Ground-state bootstrap of a Fermi–Pasta–Ulam–Tsingou chain with fixed ends

On the whole of ℝ⁴, with ħ = 1, H = ½(p_x² + p_y² + p_z² + p_w²) + V and
  V = 0.5[x² + (y − x)² + (z − y)² + (w − z)² + w²] + [x³ + (y − x)³ + (z − y)³ + (w − z)³ − w³] + [x⁴ + (y − x)⁴ + (z − y)⁴ + (w − z)⁴ + w⁴] + (x² + y² + z² + w²).
Bound the ground energy E₀ on both sides.

Bounds, including derived ones, are rounded outwards (lower ones down, upper ones up). Widths and growth factors come from the printed numbers, and keep two significant digits.

Expanded, V = 2x⁴ − 4x³y + 6x²y² − 4xy³ + 2y⁴ − 4y³z + 6y²z² − 4yz³ + 2z⁴ − 4z³w + 6z²w² − 4zw³ + 2w⁴ + 3x²y − 3xy² + 3y²z − 3yz² + 3z²w − 3zw² + 2x² − xy + 2y² − yz + 2z² − zw + 2w². The ground state is invariant under (x, y, z, w) → (−w, −z, −y, −x). The partial derivatives of V are
  V_x = 8x³ − 12x²y + 12xy² − 4y³ + 6xy − 3y² + 4x − y
  V_y = −4x³ + 12x²y − 12xy² + 8y³ − 12y²z + 12yz² − 4z³ + 3x² − 6xy + 6yz − 3z² − x + 4y − z
  V_z = −4y³ + 12y²z − 12yz² + 8z³ − 12z²w + 12zw² − 4w³ + 3y² − 6yz + 6zw − 3w² − y + 4z − w
  V_w = −4z³ + 12z²w − 12zw² + 8w³ + 3z² − 6zw − z + 4w
Stationarity, ⟨[H, O]⟩ = 0, gives
  O = xp_x: ⟨p_x²⟩ = 8⟨x⁴⟩ − 12⟨x³y⟩ + 12⟨x²y²⟩ − 4⟨xy³⟩ + 6⟨x²y⟩ − 3⟨xy²⟩ + 4⟨x²⟩ − ⟨xy⟩
  O = yp_y: ⟨p_y²⟩ = −4⟨x³y⟩ + 12⟨x²y²⟩ − 12⟨xy³⟩ + 8⟨y⁴⟩ − 12⟨y³z⟩ + 12⟨y²z²⟩ − 4⟨yz³⟩ + 3⟨x²y⟩ − 6⟨xy²⟩ + 6⟨y²z⟩ − 3⟨yz²⟩ − ⟨xy⟩ + 4⟨y²⟩ − ⟨yz⟩
  O = p_x: 8⟨x³⟩ − 12⟨x²y⟩ + 12⟨xy²⟩ − 4⟨y³⟩ + 6⟨xy⟩ − 3⟨y²⟩ + 4⟨x⟩ − ⟨y⟩ = 0
  O = p_y: −4⟨x³⟩ + 12⟨x²y⟩ − 12⟨xy²⟩ + 8⟨y³⟩ − 12⟨y²z⟩ + 12⟨yz²⟩ − 4⟨z³⟩ + 3⟨x²⟩ − 6⟨xy⟩ + 6⟨yz⟩ − 3⟨z²⟩ − ⟨x⟩ + 4⟨y⟩ − ⟨z⟩ = 0
  O = xp_y − yp_x: −4⟨x⁴⟩ + 4⟨x³y⟩ − 4⟨xy³⟩ − 12⟨xy²z⟩ + 12⟨xyz²⟩ − 4⟨xz³⟩ + 4⟨y⁴⟩ + 3⟨x³⟩ − 6⟨x²y⟩ − 6⟨xy²⟩ + 6⟨xyz⟩ − 3⟨xz²⟩ + 3⟨y³⟩ − ⟨x²⟩ − ⟨xz⟩ + ⟨y²⟩ = 0
  O = xp_z − zp_x: −8⟨x³z⟩ + 12⟨x²yz⟩ − 4⟨xy³⟩ − 12⟨xyz²⟩ + 8⟨xz³⟩ − 12⟨xz²w⟩ + 12⟨xzw²⟩ − 4⟨xw³⟩ + 4⟨y³z⟩ + 3⟨xy²⟩ − 12⟨xyz⟩ + 6⟨xzw⟩ − 3⟨xw²⟩ + 3⟨y²z⟩ − ⟨xy⟩ − ⟨xw⟩ + ⟨yz⟩ = 0
So E₀ = ⟨ε⟩, with ε = 6x⁴ − 12x³y + 18x²y² − 12xy³ + 6y⁴ − 12y³z + 18y²z² − 12yz³ + 6z⁴ − 12z³w + 18z²w² − 12zw³ + 6w⁴ + 7.5x²y − 7.5xy² + 7.5y²z − 7.5yz² + 7.5z²w − 7.5zw² + 4x² − 2xy + 4y² − 2yz + 4z² − 2zw + 4w².

Every state has ⟨O†O⟩ ≥ 0, and the ground state also has ⟨O†[H, O]⟩ ≥ 0, as O cannot lower its energy. For O = ∂_x + W, with a polynomial W, these are ⟨P⟩ ≥ 0 and ⟨N⟩ ≥ 0, where
  P = xV_x + W² − W_x, N = ½V_xx − 2WV_x + 0.5|∇W|², and likewise in the other variables.

From above:
  O = ∂_x + 3.7x − 0.1y − 0.1z: N₁ = −59.2x⁴ + 90.4x³y + 1.6x³z − 91.2x²y² − 2.4x²yz + 32xy³ + 2.4xy²z − 0.8y⁴ − 0.8y³z − 44.4x²y + 23.4xy² + 1.2xyz − 0.6y³ − 0.6y²z − 17.6x² − 3.8xy + 0.8xz + 5.8y² − 0.2yz + 3y + 8.855
  O = ∂_y − 0.1x + 3.9y − 0.1z − 0.1w: N₂ = −0.8x⁴ + 33.6x³y − 0.8x³z − 0.8x³w − 96x²y² + 2.4x²yz + 2.4x²yw + 95.2xy³ − 4.8xy²z − 2.4xy²w + 2.4xyz² − 0.8xz³ − 62.4y⁴ + 95.2y³z + 1.6y³w − 96y²z² − 2.4y²zw + 33.6yz³ + 2.4yz²w − 0.8z⁴ − 0.8z³w + 0.6x³ − 24.6x²y + 0.6x²z + 0.6x²w + 46.8xy² − 1.2xyw − 0.6xz² − 46.8y²z + 24.6yz² + 1.2yzw − 0.6z³ − 0.6z²w + 5.8x² − 3.4xy − 0.4xz − 0.2xw − 19.2y² − 3.4yz + 0.8yw + 5.8z² − 0.2zw − 3x + 3z + 9.62
  O = ∂_z − 0.1x − 0.1y + 3.9z − 0.1w: N₃ = −0.8xy³ + 2.4xy²z − 2.4xyz² + 1.6xz³ − 2.4xz²w + 2.4xzw² − 0.8xw³ − 0.8y⁴ + 33.6y³z − 0.8y³w − 96y²z² + 2.4y²zw + 95.2yz³ − 4.8yz²w + 2.4yzw² − 0.8yw³ − 62.4z⁴ + 95.2z³w − 96z²w² + 33.6zw³ − 0.8w⁴ + 0.6xy² − 1.2xyz + 1.2xzw − 0.6xw² + 0.6y³ − 24.6y²z + 0.6y²w + 46.8yz² − 0.6yw² − 46.8z²w + 24.6zw² − 0.6w³ − 0.2xy + 0.8xz − 0.2xw + 5.8y² − 3.4yz − 0.4yw − 19.2z² − 3.4zw + 5.8w² − 3y + 3w + 9.62
  O = ∂_w − 0.1y − 0.1z + 3.7w: N₄ = −0.8yz³ + 2.4yz²w − 2.4yzw² + 1.6yw³ − 0.8z⁴ + 32z³w − 91.2z²w² + 90.4zw³ − 59.2w⁴ + 0.6yz² − 1.2yzw + 0.6z³ − 23.4z²w + 44.4zw² − 0.2yz + 0.8yw + 5.8z² − 3.8zw − 17.6w² − 3z + 8.855
  −ε − 0.15N₁ − 0.15N₂ − 0.15N₃ − 0.15N₄ − 0.03V_x + 0.03V_w = 3x⁴ − 6.6x³y − 0.12x³z + 0.12x³w + 10.08x²y² − 0.36x²yw − 6.96xy³ + 0.36xy²w − 0.12xz³ + 0.36xz²w − 0.36xzw² + 0.12xw³ + 3.6y⁴ − 7.2y³z − 0.12y³w + 10.8y²z² − 7.2yz³ − 0.12yw³ + 3.6z⁴ − 6.96z³w + 10.08z²w² − 6.6zw³ + 3w⁴ − 0.33x³ + 3.21x²y − 0.09x²z − 0.09x²w − 3.48xy² + 0.18xyw + 0.09xz² − 0.18xzw + 0.09xw² + 0.12y³ + 3.3y²z − 0.09y²w − 3.3yz² + 0.09yw² − 0.12z³ + 3.48z²w − 3.21zw² + 0.33w³ − 2.23x² + 2.93xy − 0.18xz + 0.06xw − 2.77y² + 3.08yz − 0.18yw − 2.77z² + 2.93zw − 2.23w² + 0.33x + 0.03y − 0.03z − 0.33w − 5.5425
This is −7.1 plus a sum of squares, whose exact Gram matrix has size 15.
Hence E₀ ≤ 7.1.

Give weight 1 to x, y, z and w and weight 2 to each momentum. Both conditions, for all O up to a total weight, and stationarity, for products of two such O, form a semidefinite program in the moments. Its least and greatest ⟨H⟩ bound E₀, and its duals are checked exactly. The width between the bounds is relative to the zero-point energy, E₀ − min V ≈ 5.15.

constraints | free moments | lower | upper | width | seconds
⟨V⟩ with position moments only | 37 | −0.0001 | none | — | 0.04
weight 2, without ⟨O†[H, O]⟩ ≥ 0 | 33 | 4.50 | none | — | 0.09
weight 2 (19 operators) | 53 | 4.50 | 6.41 | 0.37 | 0.2
weight 3 (55 operators) | 205 | 5.1392 | 5.192 | 0.010 | 6

Trial states give E₀ ≤ 5.44 (Hartree product) and E₀ ≤ 5.1452 (15 oscillator states a variable). The bootstrap's upper bound passes the first at weight 3.

With constraints left out at weight 3, each bound's distance from the opposite end of the best interval, [5.1392, 5.1452], grows by the factor in brackets:

restriction | lower | upper
momenta appear in no product | 5.125 (×3.4) | 6.19 (×20)
no O above weight 2 mixes variables | 4.90 (×41) | 5.63 (×9.3)
⟨O†[H, O]⟩ ≥ 0 only to weight 2, stationarity kept | 4.50 (×110) | 6.41 (×24)
⟨O†O⟩ only to weight 2 | 4.50 (×110) | 6.36 (×23)
no O of weight 3 acts on y or z | 4.74 (×68) | 6.01 (×16)

The same constraints bound other means. The further columns are uncertified.

mean of | certified at weight 3 | a loose optimum at weight 2, without ⟨O†[H, O]⟩ ≥ 0 | Hartree product state
x | [0.0290, 0.0351] | 0.045 | 0.055
y | [0.0061, 0.0118] | 0.013 | 0.014
x² | [0.1805, 0.1839] | 0.21 | 0.16
y² | [0.1872, 0.1917] | 0.22 | 0.15
xy | [0.0435, 0.0468] | 0.042 | 0.00075
yw | [0.0145, 0.0174] | 0.013 | −0.00075
x⁴ | [0.0944, 0.0993] | 0.049 | 0.077
p_x² | [1.479, 1.499] | 1.25 | 1.56

The covariance of x and y is in [0.0430, 0.0467], so they are correlated. The variance of x is at least 0.179, so the dipole sum rule makes its polarizability at least 4 × 0.179² ≥ 0.128. The harmonic approximation min V + ½Σω, with min V ≈ 0 and ω ≈ 1.54, 1.84, 2.15, 2.37, gives 3.95, which is provably too low.